Nine strictly correlated electrons in a three-dimensional harmonic dot

In continuous three-dimensional space, nine electrons have the angle-averaged density ρ of oscillator orbitals of unit length. By radial nodes and angular momentum, the occupations are 2 in (0, 0), 6 in (0, 1) and 1 in (1, 0). Pairs at distance d repel with w = 1/√(d² + 1). V is the least mean repulsion of any plan, a joint distribution of the 9 positions with density ρ.

Bounds on V are rounded outwards (lower ones down, upper ones up), and percentages come from the printed numbers unless stated otherwise.

A first bound uses only ∫r²ρ = 2·1.5 + 6·2.5 + 1·3.5 = 21.5. As Σ_{i<j} d² = 9Σ|r_i|² − |Σr_i|², the mean d² of the 36 pairs is at most (1/4)·21.5 = 5.375, and since w is falling and convex in d², V is at least 36 times w at that d²: V ≥ 14.2.

Upper bounds. The mean number N(r) within r is 1, 2, … at r = 0.760, 0.990, 1.17, 1.34, 1.50, 1.67, 1.87, 2.14. Cut ρ into 1800 thin shells of equal weight, deal them into 200 equally likely configurations, optimize each one's angles and rotate it at random. Placing electrons at N(r) = t, 1 + t, 2 + t, … for 0 < t < 1 gives V ≤ 15.7219, the zigzag t, 2 − t, 2 + t, 4 − t, 4 + t, … gives 15.7016, and annealing the deal gives 15.6986 (4 s).

Lower bounds. Suppose w ≥ g = u(r) + u(r′) + Σ_{l≤L} K_l(r, r′) P_l(cos θ) at all radii and mutual angles θ, where each kernel K_l is positive semidefinite. Summed over all pairs and self-pairs, its term is a sum of squared multipole moments, which average at least those of ρ (zero for l > 0). So V ≥ 8∫ρu + ½∬ρρK₀ − ½Σ∫ρK_l(r, r). A semidefinite program finds g in 18 radial splines, and interval arithmetic checks it everywhere, lowering it slightly where needed. Gaps to the best plan are relative to its repulsion:
L | unknowns | V ≥ | gap | time | g at r = r′ = 1.4
0 | 171 | 12.3974 | 21% | 3 s | 0.336
1 | 342 | 15.2659 | 2.8% | 7 s | 0.449 + 0.152 cos θ
2 | 513 | 15.6301 | 0.44% | 8 s | 0.475 + 0.188 cos θ + 0.049 P₂
3 | 684 | 15.6865 | 0.077% | 9 s | 0.487 + 0.209 cos θ + 0.074 P₂ + 0.016 P₃
4 | 855 | no gain | 0.077% | 14 s | 0.487 + 0.209 cos θ + 0.074 P₂ + 0.017 P₃
Terms of g under 0.0005 in size are left out.

So 15.6865 ≤ V ≤ 15.6986. What follows is uncertified. In the best plan, multipole fluctuations account for 2% of the unrounded gap (l = 0), 5% (l = 1), 19% (l = 2) and 4% (l = 3). The rest is any other l, w − g on the plan's pairs, and discretization.

The bound's derivative approximates the Kantorovich potential v = δV/δρ; a trap −v would balance the repulsion. The last three columns are averages over the best plan, for an electron at r and for the count within r:
r | N(r) | ρ | v − v(2.6) | outward force | distance to nearest neighbour | count's variance
0.43 | 0.20 | 0.58 | 1.95 | 0.50 | 1.3 | 0.16
0.63 | 0.60 | 0.53 | 1.83 | 0.69 | 1.4 | 0.24
0.88 | 1.48 | 0.45 | 1.63 | 0.88 | 1.4 | 0.25
1.1 | 2.59 | 0.37 | 1.42 | 1.0 | 1.3 | 0.34
1.2 | 3.17 | 0.33 | 1.32 | 1.0 | 1.4 | 0.29
1.3 | 3.78 | 0.29 | 1.22 | 1.0 | 1.4 | 0.18
1.5 | 5.02 | 0.22 | 1.01 | 1.0 | 1.5 | 0.11
1.6 | 5.61 | 0.18 | 0.904 | 1.0 | 1.6 | 0.33
1.8 | 6.68 | 0.12 | 0.700 | 0.99 | 1.6 | 0.43
2 | 7.54 | 0.073 | 0.507 | 0.94 | 1.6 | 0.47
2.3 | 8.37 | 0.030 | 0.239 | 0.84 | 1.8 | 0.23
2.6 | 8.78 | 0.0099 | 0 | 0.75 | 2.0 | 0.17

How closely the rounded series for g follow w at r = r′ = 1.4:
θ | w | L = 1 | L = 2 | L = 4
15° | 0.939 | 0.596 | 0.701 | 0.769
30° | 0.810 | 0.581 | 0.668 | 0.720
45° | 0.682 | 0.556 | 0.620 | 0.650
60° | 0.581 | 0.525 | 0.563 | 0.575
75° | 0.506 | 0.488 | 0.504 | 0.506
90° | 0.451 | 0.449 | 0.451 | 0.450
105° | 0.410 | 0.410 | 0.407 | 0.409
120° | 0.381 | 0.373 | 0.375 | 0.381
150° | 0.347 | 0.317 | 0.343 | 0.347
180° | 0.336 | 0.297 | 0.336 | 0.335

Each program's dual is a relaxed pair distribution. In any plan 9 + 2⟨Σ_{i<j} P_l(cos θ)⟩ is a mean square, but these distributions need to keep it nonnegative only for l ≤ L:
l | L = 1 | L = 2 | L = 4 | plan
1 | 0.2 | 0.1 | 0.1 | 0.1
2 | −23 | 0.8 | 1.1 | 0.8
3 | 21 | −16 | 0.3 | 0.2
4 | 28 | 39 | 12 | 15
5 | −3 | 1.3 | 20 | 14
6 | −1.7 | 16 | 8 | 7

Some of the plan's configurations, as radii and angles from the outermost, with their repulsion before rounding:
2.0 at 0°, 1.8 at 140°, 1.8 at 139°, 1.7 at 103°, 1.4 at 80°, 1.4 at 80°, 1.1 at 66°, 1.1 at 65°, 0.34 at 168°: repulsion 15.9
2.6 at 0°, 2.0 at 146°, 1.7 at 121°, 1.5 at 96°, 1.5 at 94°, 1.2 at 72°, 1.2 at 71°, 0.91 at 43°, 0.50 at 179°: repulsion 15.6
2.6 at 0°, 2.0 at 143°, 1.7 at 111°, 1.7 at 109°, 1.3 at 82°, 1.3 at 80°, 1.1 at 68°, 0.88 at 43°, 0.59 at 178°: repulsion 15.6
2.3 at 0°, 2.1 at 141°, 1.9 at 116°, 1.5 at 96°, 1.5 at 94°, 1.1 at 74°, 1.1 at 72°, 0.82 at 46°, 0.67 at 177°: repulsion 15.7
2.3 at 0°, 2.2 at 140°, 1.9 at 110°, 1.6 at 101°, 1.4 at 89°, 1.2 at 78°, 1.0 at 70°, 0.78 at 45°, 0.73 at 176°: repulsion 15.7